The Ising ferromagnet in a field on a three-dimensional net with coordination 6 and 7, from its Lee–Yang zeros

The infinite net has sites A, B and C in each cell (r₁,r₂,r₃). The bonds are A–A(0,0,1), A–B, A–B(−1,0,0), A–B(0,0,−1), A–C(0,−1,0), A–C(0,−1,−1), B–B(0,0,1), B–C, B–C(0,0,−1), C–C(0,0,1) and their translates, where a bare letter means cell 0. Relative to all spins up, each bond of unlike spins has weight u = e^(−2βJ) = 3/4, and each down spin z = e^(−2βh) = 1/4. Bound p = lim (ln Z)/N per site.

Bounds, including that on the zeros' angle, are rounded outwards (lower ones down, upper ones up). Gaps come from the printed numbers.

By Lee and Yang all zeros lie at z = e^(iθ), so p is the mean of g(x) = ½ ln(9/16 + (1/4)x) over x = 2 − 2cos θ in [0, 4], and g's derivatives alternate in sign. The cluster expansion p = Σ bₖzᵏ gives cₖ = ⟨cos kθ⟩ = −k bₖ, and then ⟨x⟩ = 2 − 2c₁, ⟨x²⟩ = 6 − 8c₁ + 2c₂, and so on.

A cell has one site of coordination 6 and two sites of coordination 7, ten bonds, six triangles and ten four-rings. Expanding the density of down spins on Weitz's tree of self-avoiding walks gives, per cell of three sites:
3b₁ = u⁶ + 2u⁷, so c₁ ≈ −0.1483
3b₂ = u¹⁰ + 4u¹¹ + (7/2)u¹² − 4u¹³ − 6u¹⁴, so c₂ ≈ −0.08946
3b₃ = 2u¹³ + 3u¹⁴ + 6u¹⁵ + 16u¹⁶ − 4u¹⁷ − (140/3)u¹⁸ − 32u¹⁹ + 28u²⁰ + (86/3)u²¹, so c₃ ≈ −0.07002
3b₄ = 5u¹⁶ + 6u¹⁷ + 13u¹⁸ + 20u¹⁹ + (31/2)u²⁰ + 20u²¹ − 153u²² − 336u²³ + (151/4)u²⁴ + 510u²⁵ + 248u²⁶ − 220u²⁷ − 167u²⁸, so c₄ ≈ −0.05714
3b₅ = 2u¹⁸ + 10u¹⁹ + 12u²⁰ + 48u²¹ + 46u²² + 6u²³ + 22u²⁴ − 118u²⁵ − 422u²⁶ − 1298u²⁷ − 1148u²⁸ + 2908u²⁹ + (24851/5)u³⁰ − 780u³¹ − 5306u³² − 1862u³³ + 1824u³⁴ + (5432/5)u³⁵, so c₅ ≈ −0.04733
The next cₖ are about −0.0391, −0.0319.

For k = 0, 1, …, the moments mₖ = ⟨xᵏ⟩ begin 1, 9407/4096, then about 7.00761, 23.5160, 82.6078, 298.077. The means of (4 − x)xᵏ begin 6977/4096, then about 2.17891, 4.51442, 11.4563, 32.3546. These means, and the rules and series below, use the unrounded cₖ.

A Gauss, Radau or Lobatto rule replaces the spectrum by a few weighted nodes with the same moments up to order K, fixing none, one or both ends of x's range as nodes. The others are the roots of a polynomial that is orthogonal under the weight which vanishes at those ends. The rule integrates a Hermite interpolant of g, whose remainder has one sign, so rules with a node at 0 give lower bounds and the others upper bounds.
K = 1: Lobatto gives 0.42584 g(0) + 0.5742 g(4) ≈ −0.123 + 0.128, so p ≥ 0.005.
   Gauss gives g(2.297), so p ≤ 0.065.
K = 2: Radau gives 0.24732 g(0) + 0.75268 g(3.0513) ≈ −0.07115 + 0.10600, so p ≥ 0.0348.
   Radau gives 0.62605 g(1.2792) + 0.37395 g(4) ≈ −0.03920 + 0.08344, so p ≤ 0.0443.
K = 3: Lobatto gives 0.16293 g(0) + 0.54543 g(2.072) + 0.29164 g(4) ≈ −0.0469 + 0.0211 + 0.0651, so p ≥ 0.0393.
   Gauss, from the roots of x² − 4.2826x + 2.8279, gives 0.4414 g(0.8157) + 0.5586 g(3.467) ≈ −0.05871 + 0.09975, so p ≤ 0.0411.
K = 4: Radau, from the roots of x² − 5.086387x + 5.280514, gives 0.11487 g(0) + 0.42165 g(1.4536) + 0.46348 g(3.6328) ≈ −0.03305 − 0.01623 + 0.08939, so p ≥ 0.04011.
   Radau, from the roots of x² − 3.28946x + 1.55751, gives 0.3334 g(0.5735) + 0.43696 g(2.7160) + 0.22967 g(4) ≈ −0.05806 + 0.04726 + 0.05125, so p ≤ 0.04045.

Gaps are relative to the last row's midpoint, p ≈ 0.0403.
K | p ≥ | p ≤ | gap/p
5 | 0.040266 | 0.040336 | 0.17%
6 | 0.040297 | 0.040313 | 0.040%
7 | 0.0403042 | 0.0403074 | 0.0079%
These rules and 7 exact moments took 2 s. The cluster expansion begins with about 0.037079 + 0.0027955 + 0.00036469 + 5.5798×10⁻⁵ ≈ 0.04029. Over a range of z, until the bounds grow wide, K = 7 gives:
z | p ≥ | p ≤
1/10 | 0.015303 | 0.015304
1/4 | 0.040304 | 0.040308
1/2 | 0.08918 | 0.08986
3/4 | 0.145 | 0.159

The magnetization is M = ⟨(15/16)/(9/16 + (1/4)x)⟩. That function's derivatives have the opposite signs, so the K = 7 rules swap sides and give 0.911888 ≤ M ≤ 0.911938. The lowest node of the upper rule for p, x = 0.280, proves that zeros come within 0.536 radians of z = 1.